Squares of differential operators for a position-dependent mass

(a) On the line, with p = −i d/dx, let H = 3px²p + p² + x⁴ + (1/2)x. Enclose E₀, the infimum of ⟨H⟩.
(b) As in (a), with H = 3px²p + p² + x⁴ + x.
(c) As in (a), with H = 3px²p + p² + x⁴ + 2x.

Bounds are rounded outwards (lower ones down, upper ones up). Gaps and percentages come from the rounded numbers as printed.

(a) H is real, so take ψ real. Products are reduced by parts: ∫fψψ′ = −½∫f′ψ².

The squares
  ‖x²ψ − (1/2)ψ‖² = ⟨x⁴ − x² + 1/4⟩
  3‖xψ′‖² = ⟨3px²p⟩
  ‖ψ′ + xψ + (1/4)ψ‖² = ⟨p² + x² + (1/2)x − 15/16⟩
add up to ⟨H − 11/16⟩, so E₀ ≥ 11/16 > 0.68.

Mixing xψ′ into the squares does better:
  ‖x²ψ + (17/10)xψ′ + (1/30)ψ′ + (3/5)ψ‖² = ⟨(289/100)px²p + (17/150)pxp + (1/900)p² + x⁴ − (39/10)x² − (1/15)x − 33/50⟩
  (11/100)‖xψ′ − (17/33)ψ′ − (10/11)xψ + (14/33)ψ‖² = ⟨(11/100)px²p − (17/150)pxp + (289/9900)p² + (1/11)x² + (19/165)x − 194/2475⟩
  (32/33)‖ψ′ + (79/40)xψ + (89/768)ψ‖² = ⟨(32/33)p² + (6241/1650)x² + (7031/15840)x − 5784907/3041280⟩
  (2/75)‖xψ + (55/384)ψ‖² = ⟨(2/75)x² + (11/1440)x + 121/221184⟩
These add up to ⟨H − 108133/40960⟩, so E₀ ≥ 108133/40960 > 2.63.

The state e^(−3x²/4) has ⟨px²p⟩ = 3/4, ⟨p²⟩ = 3/4, ⟨x⁴⟩ = 1/3 and ⟨x⟩ = 0, so E₀ ≤ 9/4 + 3/4 + 1/3 = 10/3 < 3.34.

So 2.63 ≤ E₀ ≤ 3.34, a gap of 40% of the height above the least value of H's Weyl symbol (1.77). Numerically (uncertified) E₀ ≈ 3.079. On the same scale the lower bounds 0.68 and 2.63 miss it by 136% and 25%, and the upper by 15%.

(b) The squares
  ‖x²ψ − (1/3)ψ′ − (7/12)ψ‖² = ⟨(1/9)p² + x⁴ − (7/6)x² + (2/3)x + 49/144⟩
  3‖xψ′‖² = ⟨3px²p⟩
  (8/9)‖ψ′ + (9/8)xψ + (5/32)ψ‖² = ⟨(8/9)p² + (9/8)x² + (5/16)x − 1127/1152⟩
  (1/24)‖xψ + (1/4)ψ‖² = ⟨(1/24)x² + (1/48)x + 1/384⟩
add up to ⟨H − 61/96⟩, so E₀ ≥ 61/96 > 0.63.

Mixing xψ′ into the squares does better:
  ‖x²ψ + (17/10)xψ′ + (1/20)ψ′ + (3/5)ψ‖² = ⟨(289/100)px²p + (17/100)pxp + (1/400)p² + x⁴ − (39/10)x² − (1/10)x − 33/50⟩
  (11/100)‖xψ′ − (17/22)ψ′ − (20/11)xψ + (3/11)ψ‖² = ⟨(11/100)px²p − (17/100)pxp + (289/4400)p² + (4/11)x² + (16/55)x − 97/550⟩
  (41/44)‖ψ′ + (79/41)xψ + (17/82)ψ‖² = ⟨(41/44)p² + (6241/1804)x² + (1343/1804)x − 12667/7216⟩
  (63/820)‖xψ + (53/126)ψ‖² = ⟨(63/820)x² + (53/820)x + 2809/206640⟩
These add up to ⟨H − 6497/2520⟩, so E₀ ≥ 6497/2520 > 2.57.

The state e^(−3x²/4) has ⟨px²p⟩ = 3/4, ⟨p²⟩ = 3/4, ⟨x⁴⟩ = 1/3 and ⟨x⟩ = 0, so E₀ ≤ 9/4 + 3/4 + 1/3 = 10/3 < 3.34.

So 2.57 ≤ E₀ ≤ 3.34, a gap of 39% of the height above the least value of H's Weyl symbol (2.00). Numerically (uncertified) E₀ ≈ 3.032. On the same scale the lower bounds 0.63 and 2.57 miss it by 120% and 23%, and the upper by 15%.

(c) The squares
  ‖x²ψ − (1/2)ψ′ − (1/2)ψ‖² = ⟨(1/4)p² + x⁴ − x² + x + 1/4⟩
  3‖xψ′‖² = ⟨3px²p⟩
  (3/4)‖ψ′ + (10/9)xψ + (5/9)ψ‖² = ⟨(3/4)p² + (25/27)x² + (25/27)x − 65/108⟩
  (2/27)‖xψ + (1/2)ψ‖² = ⟨(2/27)x² + (2/27)x + 1/54⟩
add up to ⟨H − 1/3⟩, so E₀ ≥ 1/3 > 0.33.

Mixing xψ′ into the squares does better:
  ‖x²ψ + (17/10)xψ′ + (1/10)ψ′ + (1/2)ψ‖² = ⟨(289/100)px²p + (17/50)pxp + (1/100)p² + x⁴ − (41/10)x² − (1/5)x − 3/5⟩
  (11/100)‖xψ′ − (17/11)ψ′ − (40/11)xψ − (5/11)ψ‖² = ⟨(11/100)px²p − (17/50)pxp + (289/1100)p² + (16/11)x² + (64/55)x − 6/11⟩
  (8/11)‖ψ′ + (19/10)xψ + (3/8)ψ‖² = ⟨(8/11)p² + (722/275)x² + (57/55)x − 563/440⟩
  (1/50)‖xψ‖² = ⟨(1/50)x²⟩
These add up to ⟨H − 97/40⟩, so E₀ ≥ 97/40 > 2.42.

The state e^(−3(x + 1/4)²/4) has ⟨px²p⟩ = 51/64, ⟨p²⟩ = 3/4, ⟨x⁴⟩ = 355/768 and ⟨x⟩ = −1/4, so E₀ ≤ 153/64 + 3/4 + 355/768 − 1/2 = 2383/768 < 3.11.

So 2.42 ≤ E₀ ≤ 3.11, a gap of 27% of the height above the least value of H's Weyl symbol (2.54). Numerically (uncertified) E₀ ≈ 2.848. On the same scale the lower bounds 0.33 and 2.42 miss it by 99% and 17%, and the upper by 10%.